Which solvable potential comes closest to a sum of two powers?

In the continuum in three dimensions, H = −∇² + V(r) (ħ = 1, mass ½), with V(r) = r − 1/r. With n radial nodes, bound the levels (n = 0, ℓ = 0), (n = 0, ℓ = 1), (n = 1, ℓ = 0) and (n = 1, ℓ = 1) by pointwise comparison with solvable potentials. Errors, in brackets, are relative to the kinetic energy.

Bounds are rounded outwards (lower ones down, upper ones up). Errors and the gap come from the printed numbers.

Let U be V plus the centrifugal term. If U − W ≥ c everywhere, min–max puts each level above c plus W's level, and U − W ≤ c puts it below. Each c is proved in interval arithmetic, for rounded parameters. Only some of the forms tried are listed. On each side the last is the best, leaving aside any that barely improves on a simpler one. Errors are measured from the middle of the node count's interval.

For n = 0, ℓ = 0, U = r − 1/r, and a validated node count gives 1.397 < E < 1.398, with a kinetic energy near 1.17.
- The Coulomb form, W = s(s − 1)/r² − b/r, has the level −b²/(2n + 2s)². With s = 1 and b = 1.99: W = −1.99/r and U − W ≥ 1.989, tightest at r ≈ 1.0. Adding −(1.99/2)² ≈ −0.990 gives E ≥ 0.99 (35%).
- The Pöschl–Teller form, W = α²s(s − 1)/sinh²(αr) − α²b(b + 1) sech²(αr), has the level −α²(b − s − 2n)² if b > s + 2n. With α = 0.74, s = 0.77 and b = 2.04: W = −0.09697996/sinh²(0.74r) − 3.39599616 sech²(0.74r) and U − W ≥ 2.082, tightest at r ≈ 0.37 and 1.6. Adding −(0.74·1.27)² ≈ −0.883 gives E ≥ 1.19 (18%).
- From below, the search found no gain from moving s away from 1 in the Coulomb form.
- The oscillator form, W = s(s − 1)/r² + b²r², has the level b(4n + 2s + 1). With s = 1 and b = 0.719: W = 0.516961r² and U − W ≤ −0.326, tightest at r ≈ 1.4. Adding 0.719·3 ≈ 2.157 gives E ≤ 1.84 (38%).
- The trigonometric Rosen–Morse form, W = s(s − 1)α²/sin²(αr) − bα cot(αr), has the level −b²/(2n + 2s)² + α²(n + s)² inside a wall at π/α. With α = 0.86, s = 1.12 and b = 1.73: W = 0.09940224/sin²(0.86r) − 1.4878 cot(0.86r) and U − W ≤ 1.182, tightest at r ≈ 0.43 and 1.9. Adding 0.9632² − (1.73/2.24)² ≈ 0.331 gives E ≤ 1.52 (10%).
- From above, the search found no gain from moving s away from 1 in the oscillator form.
The gap is 28%. This is how far the two best curves lie from U:
r | 0.3 | 0.65 | 1.2 | 1.9 | 2.8
probability inside r | 2% | 15% | 50% | 84% | 98%
Pöschl–Teller, below | 0.054 | 0.135 | 0.062 | 0.044 | 0.576
trigonometric Rosen–Morse, above | 0.104 | 0.046 | 0.061 | 0.002 | 0.611

For n = 0, ℓ = 1, U = r − 1/r + 2/r², and a validated node count gives 2.8256 < E < 2.8257, with a kinetic energy near 1.32.
- Coulomb, with s = 2 and b = 4.38: W = 2/r² − 4.38/r and U − W ≥ 3.676, tightest at r ≈ 1.8. Adding −(4.38/4)² ≈ −1.199 gives E ≥ 2.47 (27%).
- Pöschl–Teller, with α = 0.3, s = 1.75 and b = 6.81: W = 0.118125/sinh²(0.3r) − 4.786749 sech²(0.3r) and U − W ≥ 5.098, tightest at r ≈ 1.1 and 2.7. Adding −(0.3·5.06)² ≈ −2.3043 gives E ≥ 2.793 (2.5%).
- Oscillator, with s = 2 and b = 0.526: W = 2/r² + 0.276676r² and U − W ≤ 0.407, tightest at r ≈ 2.2. Adding 0.526·5 ≈ 2.630 gives E ≤ 3.04 (16%).
- Trigonometric Rosen–Morse, with α = 0.51, s = 2.4 and b = 4.13: W = 0.873936/sin²(0.51r) − 2.1063 cot(0.51r) and U − W ≤ 2.1098, tightest at r ≈ 1.1 and 2.7. Adding 1.224² − (4.13/4.8)² ≈ 0.7579 gives E ≤ 2.868 (3.2%).

For n = 1, ℓ = 0, U = r − 1/r, and a validated node count gives 3.475 < E < 3.476, with a kinetic energy near 1.59.
- Coulomb, with s = 1 and b = 4.36: W = −4.36/r and U − W ≥ 3.666, tightest at r ≈ 1.8. Adding −(4.36/4)² ≈ −1.188 gives E ≥ 2.47 (63%).
- Pöschl–Teller, with α = 0.4, s = 0.74 and b = 5.32: W = −0.030784/sinh²(0.4r) − 5.379584 sech²(0.4r) and U − W ≥ 4.321, tightest at r ≈ 0.37 and 3.0. Adding −(0.4·2.58)² ≈ −1.065 gives E ≥ 3.25 (14%).
- Oscillator, with s = 1 and b = 0.446: W = 0.198916r² and U − W ≤ 0.884, tightest at r ≈ 2.8. Adding 0.446·7 ≈ 3.122 gives E ≤ 4.01 (34%).
- Trigonometric Rosen–Morse, with α = 0.57, s = 1.35 and b = 2.94: W = 0.15351525/sin²(0.57r) − 1.6758 cot(0.57r) and U − W ≤ 2.291, tightest at r ≈ 0.54 and 3.3. Adding 1.3395² − (2.94/4.7)² ≈ 1.403 gives E ≤ 3.70 (14%).

For n = 1, ℓ = 1, U = r − 1/r + 2/r², and a validated node count gives 4.4618 < E < 4.4619, with a kinetic energy near 1.78.
- Coulomb, with s = 2 and b = 7.18: W = 2/r² − 7.18/r and U − W ≥ 4.971, tightest at r ≈ 2.5. Adding −(7.18/6)² ≈ −1.432 gives E ≥ 3.53 (52%).
- Pöschl–Teller, with α = 0.22, s = 1.72 and b = 11.3: W = 0.05993856/sinh²(0.22r) − 6.727116 sech²(0.22r) and U − W ≥ 7.1845, tightest at r ≈ 1.1 and 4.1. Adding −(0.22·7.58)² ≈ −2.7809 gives E ≥ 4.403 (3.3%).
- Oscillator, with s = 2 and b = 0.407: W = 2/r² + 0.165649r² and U − W ≤ 1.194, tightest at r ≈ 3.3. Adding 0.407·9 ≈ 3.663 gives E ≤ 4.86 (22%).
- Trigonometric Rosen–Morse, with α = 0.41, s = 2.59 and b = 5.69: W = 0.69225261/sin²(0.41r) − 2.3329 cot(0.41r) and U − W ≤ 3.0178, tightest at r ≈ 1.1 and 4.0. Adding 1.4719² − (5.69/7.18)² ≈ 1.5385 gives E ≤ 4.557 (5.3%).

By these comparisons, the step from (n = 0, ℓ = 1) up to (n = 1, ℓ = 0) is between 0.38 and 0.91, which proves their order.